Ising model on the spinel cation lattice, with J₁, J₂, J₃ and J₄

The infinite spinel cation lattice has sites (1,1,−3), (3,−1,−1) of type A and (0,0,0), (2,2,0), (2,0,2), (0,2,2) of type B, repeated with periods (4,4,0), (4,0,4) and (0,4,4), with metric R² = x² + y² + z². Each site has a spin σ = ±1, and H = Σ J σᵢσⱼ, counting each pair once, with couplings labelled by symmetry class.

class | R² | example | pairs per site
1 | 8 | (0,0,0) to (2,2,0), B–B | 2
2 | 11 | (−3,1,1) to (0,0,0), A–B | 4
3 | 12 | (−1,3,−1) to (−3,1,1), A–A | 2/3
4 | 24 | (0,0,0) to (4,−2,2), B–B | 4

Bound the ground-state energy per site, E₀, for (J₁, J₂, J₃, J₄) = (−4, −1, 1, 4), (4, −1, −4, −2), (5, 3, −2, −1), (10, 9, 2, 5) and (3, 2, 1, −1).

With spatial averages C = ⟨σᵢσⱼ⟩, the energy per site is E = 2J₁C₁ + 4J₂C₂ + (2/3)J₃C₃ + 4J₄C₄. An inequality that holds in every state of a small cluster can be averaged over all the cluster's symmetry images. That makes it a linear constraint on these moments in any configuration, periodic or not. Below, a, b, c, … are the values on a cluster's sites, in order, and brackets give the classes of their pairs. Each step adds a constraint that the last optimum violates, and minimizes E again. The steps were picked from a wider search, with the final certificate known.

For (−4, −1, 1, 4), E = −8C₁ − 4C₂ + (2/3)C₃ + 16C₄. Term by term, E ≥ −86/3 at the moments (C₁, C₂, C₃, C₄) = (1, 1, −1, −1).
On the equilateral triangle a (−4,2,−2), b (0,0,0), c (−2,4,2) [all pairs in class 4], ⟨(a+b+c)²⟩ = 3 + 6C₄ ≥ 1, as the sum is odd, so L₁ = 1 + 3C₄ ≥ 0. It was −2 at the last optimum; now linear programming gives E ≥ −18 at (1, 1, −1, −1/3).
On the triangle a (−2,−2,0), b (0,0,0), c (2,0,2) [ab, bc in class 1; ac in 4], (a−b+c)² ≥ 1 gives L₂ = 1 − 2C₁ + C₄ ≥ 0. It was −4/3; now E ≥ −38/3 at (1/3, 1, −1, −1/3).
On (0,0,0), (−3,1,1), (−2,4,2) [ab, bc in 2; ac in 4], (a−b+c)² ≥ 1 gives L₃ = 1 − 2C₂ + C₄ ≥ 0. It was −4/3; now E ≥ −10 at (1/3, 1/3, −1, −1/3).
On (−1,3,−1), (0,0,0), (−3,1,1) [ab, bc in 2; ac in 3], (a−b+c)² ≥ 1 gives L₄ = 1 − 2C₂ + C₃ ≥ 0. It was −2/3; now E ≥ −86/9 at (1/3, 1/3, −1/3, −1/3).
On a (−4,2,−2), b (−1,3,−1), c (0,0,0), d (−3,1,1), e (−2,4,2) [ab, ad, bc, be, cd, de in 2; bd in 3; ac, ae, ce in 4], ⟨(a−b+c−d+e)²⟩ = 5 − 12C₂ + 2C₃ + 6C₄ ≥ 1, so L₅ = 2 − 6C₂ + C₃ + 3C₄ ≥ 0. It was −4/3; now E ≥ −26/3 at (1/3, 1/3, 1, −1/3).
The certificate is E + 26/3 = (10/3)L₁ + 4L₂ + (2/3)L₅, in which no term is negative. From above, a search of periodic cells suggests σ = −1 only where y ≡ 0, 1, 2, 3 mod 8 (12-site cell). Per cell 8 of 24, 20 of 48, 4 of 8 and 32 of 48 pairs are antiparallel, and the moments are (1/3, 1/6, 0, −1/3), so E₀ = −26/3.
Relative to the ordering energy (a uniformly random configuration’s energy minus this one’s), 26/3, the gap went 231%, 108%, 46%, 15%, 10%, 0, and dropping one constraint reopens it to 77% (L₁), 62% (L₂) or 10% (L₅). In this structure (3,3,3) and (3,7,7) and their periodic copies can each change at no cost, and no two share a term, so the residual entropy is at least (1/6) ln 2 per site.

For (4, −1, −4, −2), E = 8C₁ − 4C₂ − (8/3)C₃ − 8C₄. With L₁ to L₅, E ≥ −68/3 at (−1, 1, 1, 1).
On (0,0,0), (2,2,0), (4,−2,2) [ab in 1; ac, bc in 4], (a+b−c)² ≥ 1 gives L₆ = 1 + C₁ − 2C₄ ≥ 0. It was −2; now E ≥ −38/3 at (−1, 1/2, 1, 0).
On (0,0,0), (−3,1,1), (0,2,2) [ac in 1; ab, bc in 2], (a−b+c)² ≥ 1 gives L₇ = 1 + C₁ − 2C₂ ≥ 0. It was −1; now E ≥ −32/3 at (−1, 0, 1, 0).
On (0,0,0), (2,2,0), (2,0,2) [all pairs in class 1], (a+b+c)² ≥ 1 gives L₈ = 1 + 3C₁ ≥ 0. It was −2; now E ≥ −28/3 at (−1/3, 1/3, 1, 1/3).
On a (−1,3,−1), b (0,0,0), c (2,2,0), d (−3,1,1), e (2,0,2), f (0,2,2), add these lines, whose means follow the arrows:
  bc + be + bf + ce + cf + ef → 6C₁
  −(bd + df) − 2ac → −4C₂
  −2ad → −2C₃
  cd − de → 0, in a further class 5, with R² = 27
Over 2⁶ states the least sum is −4, so L₉ = 2 + 3C₁ − 2C₂ − C₃ ≥ 0. It was −2/3; now E ≥ −26/3 at (0, 1/2, 1, 1/2).
The certificate is E + 26/3 = 4L₆ + L₇ + L₉ + (5/3)(1 − C₃). Take σ = +1 only at (4,2,−2), (0,0,0), (−2,4,2), (2,−2,4), with periods (8,0,0), (0,8,0), (0,0,8) (24-site cell). Per cell 24 of 48, 24 of 96, 0 of 16 and 24 of 96 pairs are antiparallel, which matches the optimum, so E₀ = −26/3.
Relative to the ordering energy, 26/3, the gap went 162%, 46%, 23%, 7.7%, 0, and dropping one constraint reopens it to 54% (L₆), 4.6% (L₇) or 7.7% (L₉). For general couplings the multipliers are −2J₄ on L₆, −J₁ − 3J₂ − J₄ on L₇, J₁ + J₂ + J₄ on L₉ and (−3J₁ − 3J₂ − 2J₃ − 3J₄)/3 on (1 − C₃). Varying J₂ alone, the proof holds for −2 ≤ J₂ ≤ −2/3. Below −2 the structure is beaten by σ = +1 everywhere, with moments (1, 1, 1, 1). Above −2/3 it is beaten by σ = +1 only where 2x + y ≡ 0, 2 mod 8 (12-site cell), with moments (−1/3, 0, 1, 1/3).

For (5, 3, −2, −1), E = 10C₁ + 12C₂ − (4/3)C₃ − 4C₄. With L₁ to L₉, E ≥ −18 at (−1/3, −1, 1, 1/3).
On the sites of L₇, (a+b+c)² ≥ 1 gives L₁₀ = 1 + C₁ + 2C₂ ≥ 0. It was −4/3; now E ≥ −10 at (−1/3, −1/3, 1, 1/3).
On the sites of L₉, add:
  bc + be + bf + ce + cf + ef → 6C₁
  2ac + bd + df → 4C₂
  −2ad → −2C₃
  de − cd → 0, in class 5
Over 2⁶ states the least sum is −4, so L₁₁ = 2 + 3C₁ + 2C₂ − C₃ ≥ 0. It was −2/3; now E ≥ −28/3 at (0, −1/2, 1, 1/2).
The certificate is E + 28/3 = 2L₆ + 5L₁₀ + L₁₁ + (1/3)(1 − C₃). Take σ = −1 only at (4,2,−2), (3,−1,−1), (−1,3,−1), (0,0,0), (5,1,1), (1,5,1), (−2,4,2), (−1,−1,3), (3,3,3), (2,−2,4), (1,1,5), (5,5,5), with periods (8,0,0), (0,8,0), (0,0,8) (24-site cell). Per cell 24 of 48, 72 of 96, 0 of 16 and 24 of 96 pairs are antiparallel, which matches the optimum, so E₀ = −28/3.
Relative to the ordering energy, 28/3, the gap went 93%, 7.1%, 0, and dropping one constraint reopens it to 26% (L₆), 64% (L₁₀) or 7.1% (L₁₁). For general couplings the multipliers are −2J₄ on L₆, 3J₂ − J₁ − J₄ on L₁₀, J₁ − J₂ + J₄ on L₁₁ and (3J₂ − 3J₁ − 2J₃ − 3J₄)/3 on (1 − C₃). Varying J₃ alone, the proof holds for J₃ ≤ −3/2.

For (10, 9, 2, 5), E = 20C₁ + 36C₂ + (4/3)C₃ + 20C₄. With L₁ to L₁₁, E ≥ −80/3 at (−1/3, −1/3, −1, −1/3).
On the sites of L₄, (a+b+c)² ≥ 1 gives L₁₂ = 1 + 2C₂ + C₃ ≥ 0. It was −2/3; now E ≥ −232/9 at (−1/3, −1/3, −1/3, −1/3).
On a (0,−2,−2), b (3,−1,−1), c (0,0,0), d (2,2,0), e (2,0,2) [ac, cd, ce, de in 1; ab, bc, bd, be in 2; ad, ae in 4], ⟨(a+b+c+d+e)²⟩ = 5 + 8C₁ + 8C₂ + 4C₄ ≥ 1, so L₁₃ = 1 + 2C₁ + 2C₂ + C₄ ≥ 0. It was −2/3; now E ≥ −212/9 at (1/3, −2/3, 1/3, −1/3).
On the sites of L₃, (a+b+c)² ≥ 1 gives L₁₄ = 1 + 2C₂ + C₄ ≥ 0. It was −2/3; now E ≥ −172/9 at (0, −1/3, −1/3, −1/3).
On the sites of L₅, ⟨(a+b+c+d+e)²⟩ = 5 + 12C₂ + 2C₃ + 6C₄ ≥ 1, so L₁₅ = 2 + 6C₂ + C₃ + 3C₄ ≥ 0. It was −4/3; now E ≥ −52/3 at (0, −1/3, 1, −1/3).
On a (−2,0,−2), b (−4,2,−2), c (−1,3,−1), d (−2,−2,0), e (0,0,0), f (2,2,0), g (−3,1,1), k (0,2,2), l (−2,4,2), add:
  ad + ae + de + ef + ek + fk → 6C₁
  2(cf + dg) + ac + ag + bg + ce + ck + cl + eg + gk → 12C₂
  af + ak + bd + be + bl + dk + el + fl → 8C₄
Over 2⁹ states the least sum is −6, so L₁₆ = 3 + 3C₁ + 6C₂ + 4C₄ ≥ 0. It was −1/3; now E ≥ −50/3 at (0, −1/2, 1, 0).
The certificate is E + 50/3 = 7L₁₃ + (5/3)L₁₅ + 2L₁₆ + (1/3)(1 − C₃). Take σ = −1 only where x − y − z ≡ 0 mod 8 (6-site cell). Per cell 6 of 12, 18 of 24, 0 of 4 and 12 of 24 pairs are antiparallel, which matches the optimum, so E₀ = −50/3.
Relative to the ordering energy, 50/3, the gap went 60%, 55%, 41%, 15%, 4.0%, 0, and dropping one constraint reopens it to 12% (L₁₃), 8.0% (L₁₅) or 4.0% (L₁₆). As C₂ = −1/2 + (3/4)L₁₃ + (5/12)L₁₅ − (1/2)L₁₆ + (5/12)(1 − C₃), any configuration within ε of E₀ has −1/2 − (1/4)ε ≤ C₂ ≤ −1/2 + (5/4)ε.

For (3, 2, 1, −1), E = 6C₁ + 8C₂ + (2/3)C₃ − 4C₄. With L₁ to L₁₆, E ≥ −56/9 at (−1/3, −1/3, −1/3, 1/3).
On a (−2,−2,0), b (0,0,0), c (−3,1,1), d (0,2,2), e (−1,−1,3) [ab, bd in 1; ac, ae, bc, be, cd, de in 2; ce in 3; ad in 4], ⟨(a+b+c+d+e)²⟩ = 5 + 4C₁ + 12C₂ + 2C₃ + 2C₄ ≥ 1, so L₁₇ = 2 + 2C₁ + 6C₂ + C₃ + C₄ ≥ 0. It was −2/3; now E ≥ −52/9 at (−1/3, −1/3, 1/3, 1/3).
On a (4,0,−4), b (2,−4,−2), c (0,−2,−2), d (6,0,−2), e (3,−1,−1), f (4,−4,0), g (0,0,0), k (2,2,0), l (1,−3,1), m (4,−2,2), o (2,0,2), add:
  7bf + 4(bc + fm + go) + 3(ad + gk + ko) + cg + mo → 30C₁
  5(bl + cl + fl + gl + lm + lo) + 4(be + ce + ef + eg + em + eo) → 54C₂
  8el → 8C₃
  4(bm + cf) + bg + co + fo + gm − 3(ab + ak + ck + df + dk + km) → −6C₄
  4cm + bo + fg − 3(af + bd) → 0, in a further class 6′, with R² = 32
Over 2¹¹ states the least sum is −26, so L₁₈ = 13 + 15C₁ + 27C₂ + 4C₃ − 3C₄ ≥ 0. It was −2/3; now E ≥ −17/3 at (−1/4, −3/8, 1/2, 3/8).
The certificate is E + 17/3 = (7/4)L₆ + (7/4)L₁₀ + (1/6)L₁₈. Take σ = −1 on type A and σ = +1 on type B. Per cell 0 of 12, 24 of 24, 0 of 4 and 0 of 24 pairs are antiparallel, and the moments are (1, −1, 1, 1), so −17/3 ≤ E₀ ≤ −16/3. The gap, (1/6)·2 = 1/3, comes from L₁₈ = 2. The search did not close it.
Relative to the ordering energy, 16/3, the gap went 17%, 8.3%, 6.3%, and dropping one constraint widens it to 45% (L₆), 11% (L₁₀) or 8.3% (L₁₈).

The searches whose results were kept took 2 s.